Bounds on the spin states of a ligand-bridged pair of ions of spin 1 and 3/2, with an extra electron

The cluster has six orbitals and eight electrons, with model parameters in eV:
- ion A: orbitals d₁ and d₂ at ε = −1.8; U = 4, J = 0.6
- ligand L: orbital p at ε = 0; no interaction
- ion B: orbitals d₁, d₂ and d₃ at ε = −4.6; U = 4, J = 0.6
Each atom has Σ εᵢnᵢ + U Σ nᵢ↑nᵢ↓, plus Kanamori's (U − 5J/2)nᵢnⱼ − 2J Sᵢ·Sⱼ + J(c†ᵢ↑c†ᵢ↓cⱼ↓cⱼ↑ + h.c.) for each pair of its orbitals. The hopping −t Σσ (c†ᵢσ cⱼσ + h.c.) has t = 1.5 for A(d₁)–L(p) and B(d₁)–L(p).

E(S) is this finite model's lowest energy with total spin S, measured from −3.6 eV, the rounded minimum without hopping. Which spin is lowest, and how much of the Hilbert space does a proof need?

Bounds are rounded outwards (lower ones down, upper ones up, after a tiny safety margin that can shift even round values). Differences and percentages come from the printed numbers.

Write n(s) for an atom with n electrons and spin s. The atomic multiplets used below are
- A: 1(1/2) at −1.8; 2(1) at −1.4; 2(0) at −0.2 and 1; 3(1/2) at 3.6; 4(0) at 10.8
- L: 0 for any filling
- B: 2(1) at −7; 3(3/2) at −7.2; 3(1/2) at −5.4 and −4.2; 4(1) at −2.2; 4(0) at −1; 5(1/2) at 5

Sort the states of spin S into classes by the multiplet on each atom. If a state's parts have lengths xₖ, then ⟨H⟩ ≥ Σ fₖxₖ² − 2Σ τₖₗxₖxₗ, where fₖ is class k's atomic energy and τₖₗ, for l < k, is the norm of the hopping between two classes. So this comparison matrix's lowest eigenvalue bounds E(S) from below. H also conserves the parity of the electron count in each of {A(d₁), L(p), B(d₁)}, A(d₂), B(d₂) and B(d₃), so each parity sector can have its own matrix, and E(S) is at least the least of their bounds. Numerically a lowest state lies in (even, odd, odd, even) for S = 0, (even, even, odd, odd) for S = 1 and (odd, odd, odd, odd) for S = 2. There the matrix has 10 classes for S = 0, 10 classes for S = 1 and three classes for S = 2.

class | A L B | f | τ to earlier rows, S = 0 | τ to earlier rows, S = 1 | τ to earlier rows, S = 2 | x² at the bound, S = 1 | true weight
1 | 2(1) 2(0) 4(1) | 0 | – | no such state | – | – | –
2 | 3(1/2) 2(0) 3(3/2) | 0 | no such state | – | – | 0.626 | 0.767
3 | 2(0) 2(0) 4(1) | 1.2 | no such state | – | no such state | 0.069 | 0.051
4 | 3(1/2) 2(0) 3(1/2) | 1.8 | – | – | no such state | 0.070 | 0.004
5 | 2(0) 2(0) 4(0) | 2.4 | – | no such state | no such state | – | –
6 | 2(0) 2(0) 4(1) | 2.4 | no such state | – | no such state | 0.030 | 0.021
7 | 3(1/2) 2(0) 3(1/2) | 3 | – | no such state | no such state | – | –
8 | 3(1/2) 1(1/2) 4(1) | 5 | 1.50 to 1, 1.30 to 4, 1.30 to 7 | 1.50 to 2, 1.50 to 3, 1.50 to 4, 1.50 to 6 | 1.50 to 1, 1.50 to 2 | 0.160 | 0.112
9 | 3(1/2) 1(1/2) 4(0) | 6.2 | 0.750 to 4, 1.50 to 5, 0.750 to 7 | 1.50 to 4 | no such state | 0.003 | <10⁻⁵
10 | 1(1/2) 2(0) 5(1/2) | 6.8 | – | no such state | no such state | – | –
11 | 2(1) 1(1/2) 5(1/2) | 7.2 | 1.50 to 1, 1.84 to 10 | no such state | no such state | – | –
12 | 4(0) 1(1/2) 3(3/2) | 7.2 | no such state | 1.50 to 2 | no such state | 0.029 | 0.036
13 | 4(0) 2(0) 2(1) | 7.4 | no such state | 1.73 to 12 | no such state | 0.002 | 0.002
14 | 2(0) 1(1/2) 5(1/2) | 8.4 | 1.50 to 5, 1.06 to 10 | no such state | no such state | – | –
15 | 4(0) 1(1/2) 3(1/2) | 9 | no such state | 1.50 to 4, 1.22 to 13 | no such state | 0.003 | 0.0006
16 | 3(1/2) 0(0) 5(1/2) | 12.2 | 1.84 to 8, 1.06 to 9, 1.84 to 11, 1.06 to 14 | no such state | no such state | – | –
17 | 4(0) 0(0) 4(1) | 12.2 | no such state | 2.12 to 8, 1.73 to 12, 1.22 to 15 | no such state | 0.008 | 0.006

With their entries unrounded, the matrices' lowest eigenvalues are at least −0.859, −1.083 and −0.779. Next, keep all states below a cut in f. Alone they give an upper bound. Keeping their coupling to the rest, whose own block is replaced by floors from its comparison matrix, gives a lower bound. For S = 1 the cuts keep 5, 29, 48, 90 and 102 of 105 states. The last row is a verified diagonalization, and the others took 0.4 s in all.

method | E(0) | E(1) | E(2)
classes by charge alone | ≥ −1.655 | ≥ −1.956 | ≥ −1.022
classes by multiplet | ≥ −0.963 | ≥ −1.780 | ≥ −1.022
classes by multiplet and parity | ≥ −0.859 | ≥ −1.083 | ≥ −0.779
cut at 1 eV | [−0.859, 0.001] | [−1.083, 0.001] | [−0.779, 0.001]
cut at 3 eV | [−0.859, 0.001] | [−1.083, 0.001] | [−0.779, 0.001]
cut at 6 eV | [−0.859, −0.521] | [−0.989, −0.678] | [−0.779, −0.778]
cut at 10 eV | [−0.859, −0.786] | [−0.878, −0.805] | [−0.779, −0.778]
cut at 16 eV | [−0.859, −0.858] | [−0.878, −0.877] | [−0.779, −0.778]
all states | [−0.8584, −0.8583] | [−0.8780, −0.8779] | [−0.7788, −0.7787]

For S = 1 the multiplet bound in the sector shown misses the last row's upper end by 0.2051 eV, or 23% of |E(1)|, which measures the gain from hopping. Making the true state's couplings between classes all negative changes nothing, so the slack comes from its parts not attaining the norms and floors. The ground state is a triplet, and the singlet is 19.5 to 19.7 meV higher. Given its upper bound, the rows down to classes by multiplet and parity already exclude the other spins shown.

With every hopping scaled, the bound by multiplet and parity and a numerical eigenvector give these brackets.

factor | E(0) | E(1) | E(2) | width/|E(1)|
0.25 | [−0.04815, −0.04814] | [−0.0578, −0.0482] | [−0.05564, −0.05563] | 20%
0.5 | [−0.19811, −0.19810] | [−0.247, −0.199] | [−0.21570, −0.21569] | 24%
1.5 | [−2.02111, −2.02110] | [−2.615, −2.079] | [−1.54661, −1.54660] | 26%
2 | [−3.54834, −3.54833] | [−4.449, −3.631] | [−2.42443, −2.42442] | 23%